Weighted clusters for the spin-1/2 Heisenberg model in a field on the tetragonal lattice, J = (1, 0.5), h = 2.5

Spins 1/2 sit on the infinite tetragonal lattice (square layers in a simple stack). Its 3D cell has one site (A), and A(1,0,0) is A shifted by (1,0,0) cells. Each cell's three bonds form two symmetry classes:
class 1, J₁ = 1: A–A(1,0,0), A–A(0,1,0) (in a layer, making sheets)
class 2, J₂ = 0.5: A–A(0,0,1) (between layers, making chains)
H = Σ J Sᵢ·Sⱼ − h Σ Sᶻᵢ counts each bond once, with h = 2.5 and ħ = 1. Bound the ground-state energy per site, e.

Bounds are rounded outwards (lower ones down, upper ones up). Unless stated otherwise, gaps and percentages come from the printed numbers.

Let c₁, c₂ be the means of ⟨S·S⟩ over each class and m that of ⟨Sᶻ⟩ over the sites. Then e = 2c₁ + 0.5 c₂ − 2.5 m. Let each bond take the field 0.5 |J| from each end. One bond splits by its total Sᶻ, with levels −0.75, 0.25, −0.25, 0.75 in class 1; −0.375, 0.125, −0.125, 0.375 in class 2. Term by term, e ≥ −2 × 0.75 − 0.375 = −1.8750.

Any state bounds e from above. These repeat a unit along the given cell vectors, perhaps with commuting or disjoint gates on top, so that interval arithmetic can evaluate them on the infinite lattice.
optimized unit | repeated by | e ≤
two unentangled spins | (1,1,0) (1,0,1) (0,1,1) | −0.9375 + 10⁻⁶
two spins with 6 commuting gates exp(−iθSᶻSᶻ), one a bond, in local axes | (1,1,0) (1,0,1) (0,1,1) | −1.0060
one 16-site cluster | (2,−1,−1) (1,2,1) (0,2,−2) | −0.9867
one 14-site cluster joined by three 4-site gates | (2,−1,1) (1,2,−1) (1,−1,−2) | −1.0050

For Anderson's cluster bound, spread one cell's total couplings, 2 for c₁, 0.5 for c₂ and −2.5 for m, over the matching terms in a cluster, to make an operator W. Averaged over its symmetry copies, ⟨W⟩ = e in the ground state, so e ≥ λ for its lowest eigenvalue λ. The weights can be tuned, and other terms added with weights that cancel over equivalent places, since neither changes that average. These are six of 43 clusters tried with tuned weights, each the best trade-off of bound and simplicity in its size range, except V, picked as a weaker contrast:
I, A with four of its six neighbours: A, A(0,0,1), A(0,0,−1), A(0,1,0), A(0,−1,0)
II, A with its six neighbours: A, A(0,0,1), A(0,0,−1), A(1,0,0), A(−1,0,0), A(0,1,0), A(0,−1,0)
III, A with its six neighbours and two further sites: A, A(−1,0,0), A(0,0,1), A(0,0,−1), A(1,0,0), A(0,1,0), A(0,−1,0), A(−1,1,0), A(−1,−1,0)
IV, a class-1 bond with its ten neighbours: A, A(1,0,0), A(−1,0,0), A(2,0,0), A(0,0,1), A(0,0,−1), A(1,0,1), A(1,0,−1), A(0,1,0), A(0,−1,0), A(1,1,0), A(1,−1,0)
V, a class-2 bond with its ten neighbours: A, A(0,0,1), A(0,0,−1), A(0,0,2), A(1,0,0), A(−1,0,0), A(0,1,0), A(0,−1,0), A(1,0,1), A(−1,0,1), A(0,1,1), A(0,−1,1)
VI, a class-1 bond with its ten neighbours and two further sites: A, A(1,0,0), A(−1,0,0), A(2,0,0), A(−2,0,0), A(3,0,0), A(0,0,1), A(0,0,−1), A(1,0,1), A(1,0,−1), A(0,1,0), A(0,−1,0), A(1,1,0), A(1,−1,0)

The table has certified lower bounds on e, with the number of free weights in brackets. The gap is from a row's best bound to the best trial state's energy, relative to that energy's magnitude, 1.0060.
cluster | sites | bonds by class | equal weights | tuned weights | added pair terms | added three-site terms | gap | seconds
I | 5 | 2+2 | −1.8151 | −1.2742 (2) | none free | none free | 27% | 0.1
II | 7 | 4+2 | −1.7448 | −1.1120 (2) | none free | none free | 11% | 0.7
III | 9 | 8+2 | −1.3827 | −1.0954 (9) | −1.0811 (31) | −1.0780 (117) | 7.2% | 3
IV | 12 | 11+4 | −1.2632 | −1.0775 (7) | −1.0591 (25) | −1.0561 (101) | 5.0% | 17
V | 12 | 8+7 | −1.5471 | −1.0918 (4) | −1.0807 (10) | −1.0764 (30) | 7.0% | 7
VI | 14 | 13+4 | −1.2191 | −1.0749 (9) | −1.0562 (37) | not run | 5.0% | 19
On IV, tuned weights close 72% of the gap from −1.2632, added pair terms 7.2% and added three-site terms 1.2%.

Number the sites of IV from 1 to 12. Each row's terms share its weight evenly.
for | terms | equal weight | mean in a ground state of that W | tuned weight
c₁ | 1–2 | 2/11 | −0.170 | 0.515
c₁ | 1–3, 2–4 | 4/11 | −0.260 | 0.423
c₁ | 1–9, 1–10, 2–11, 2–12 | 8/11 | −0.367 | 0.929
c₁ | 5–7, 6–8 | 4/11 | 0.174 | 0.027
c₁ | 9–11, 10–12 | 4/11 | 0.081 | 0.106
c₂ | 1–5, 1–6, 2–7, 2–8 | 0.5 | −0.260 | 0.5
m | 1, 2 | −5/12 | −0.170 | −1.548
m | 3, 4 | −5/12 | 0.462 | −0.187
m | 5, 6, 7, 8 | −5/6 | 0.456 | −0.224
m | 9, 10, 11, 12 | −5/6 | 0.398 | −0.541
Equal weights let m be −0.170 on site 1 but 0.462 on the equivalent site 3. Tuning gives these two terms the weights −0.77 and −0.094, and both means become 0.195 in a mixture of the tuned W's lowest states. For total Sᶻ = 0, 1, 2, 3, 4, W's lowest levels are −1.0294, −1.0608, −1.0774, −1.0774, −1.0539, and no other sector goes below the least of them. With these rounded weights, interval Cholesky factorization proves W ≥ −1.0775, so e ≥ −1.0775.

That optimum still tells apart operators that the lattice makes equivalent. Added terms equalize the sets (a), (b) and (c) in turn, each the best of up to four tried, using seven of the 18 further free weights.
set | added terms | mean just before its turn | weight
(a) | SˣSˣ + SʸSʸ on 1–7, 1–8, 2–5, 2–6 | 0.181 | −0.29
(a) | SˣSˣ + SʸSʸ on 3–5, 3–6, 4–7, 4–8 | 0.225 | 0.15
(a) | SˣSˣ + SʸSʸ on 5–9, 5–10, 6–9, 6–10, 7–11, 7–12, 8–11, 8–12 | 0.216 | 0.14
(b) | SˣSˣ + SʸSʸ on 1–11, 1–12, 2–9, 2–10 | 0.190 | −0.22
(b) | SˣSˣ + SʸSʸ on 3–9, 3–10, 4–11, 4–12 | 0.234 | 0.22
(c) | SˣSˣ + SʸSʸ on 1–2 | −0.227 | 0.6
(c) | SˣSˣ + SʸSʸ on 1–3, 2–4 | −0.227 | 0.42
(c) | SˣSˣ + SʸSʸ on 1–9, 1–10, 2–11, 2–12 | −0.233 | −0.67
(c) | SˣSˣ + SʸSʸ on 5–7, 6–8 | −0.237 | −0.18
(c) | SˣSˣ + SʸSʸ on 9–11, 10–12 | −0.234 | −0.17
The ten earlier weights are now 0.14, 0.24, 1.36, 0.13, 0.13, 0.5, −1.62, −0.13, −0.23, −0.52. With this rounding, W ≥ −1.0613, so e ≥ −1.0613, a gain of 0.0162. With unrounded weights, the three steps bring 44%, 30% and 26% of the gain. The table's −1.0591 comes from a separate certificate, with all 25 free weights tuned to seven decimals.

The best lower bound is the table's entry for IV with added three-site terms, whose certificate isn't printed. So −1.0561 ≤ e ≤ −1.0060, which is 0.0685 to 0.1186 below the unentangled state's −0.9375. Diagonalizing 16 sites with periods (2,2,0) (2,−1,1) (1,−1,−2) gives an uncertified −1.0439.
uncertified mean | optimum of cluster IV | best trial state | difference × coefficient in e
c₁ | −0.2277 | −0.1962 | 0.0630
c₂ | −0.1854 | −0.1612 | 0.0121
m | 0.2032 | 0.2132 | −0.0250
The last column adds up to 0.0501, which is cluster IV's gap.

Retuning cluster IV, without added terms, at other values of h gives these bounds, beside its uncertified means:
h | e ≥ | c₁ | c₂ | m
1 | −0.8794 | −0.34 | −0.25 | 0.07
1.5 | −0.9237 | −0.32 | −0.24 | 0.11
2 | −0.9907 | −0.28 | −0.22 | 0.16
3 | −1.1901 | −0.18 | −0.15 | 0.25
3.5 | −1.3213 | −0.12 | −0.10 | 0.29
4.5 | −1.6667 | 0.08 | 0.08 | 0.42
Used as a trial state at another h, the original ground state has energy e + (−m)(h − 2.5), which can't be below that row's bound. Since e ≤ −1.0060, h = 3.5 gives m ≤ (−1.3213 + 1.0060)/(−1) ≤ 0.316 and h = 1 gives m ≥ (−0.8794 + 1.0060)/1.5 ≥ 0.084.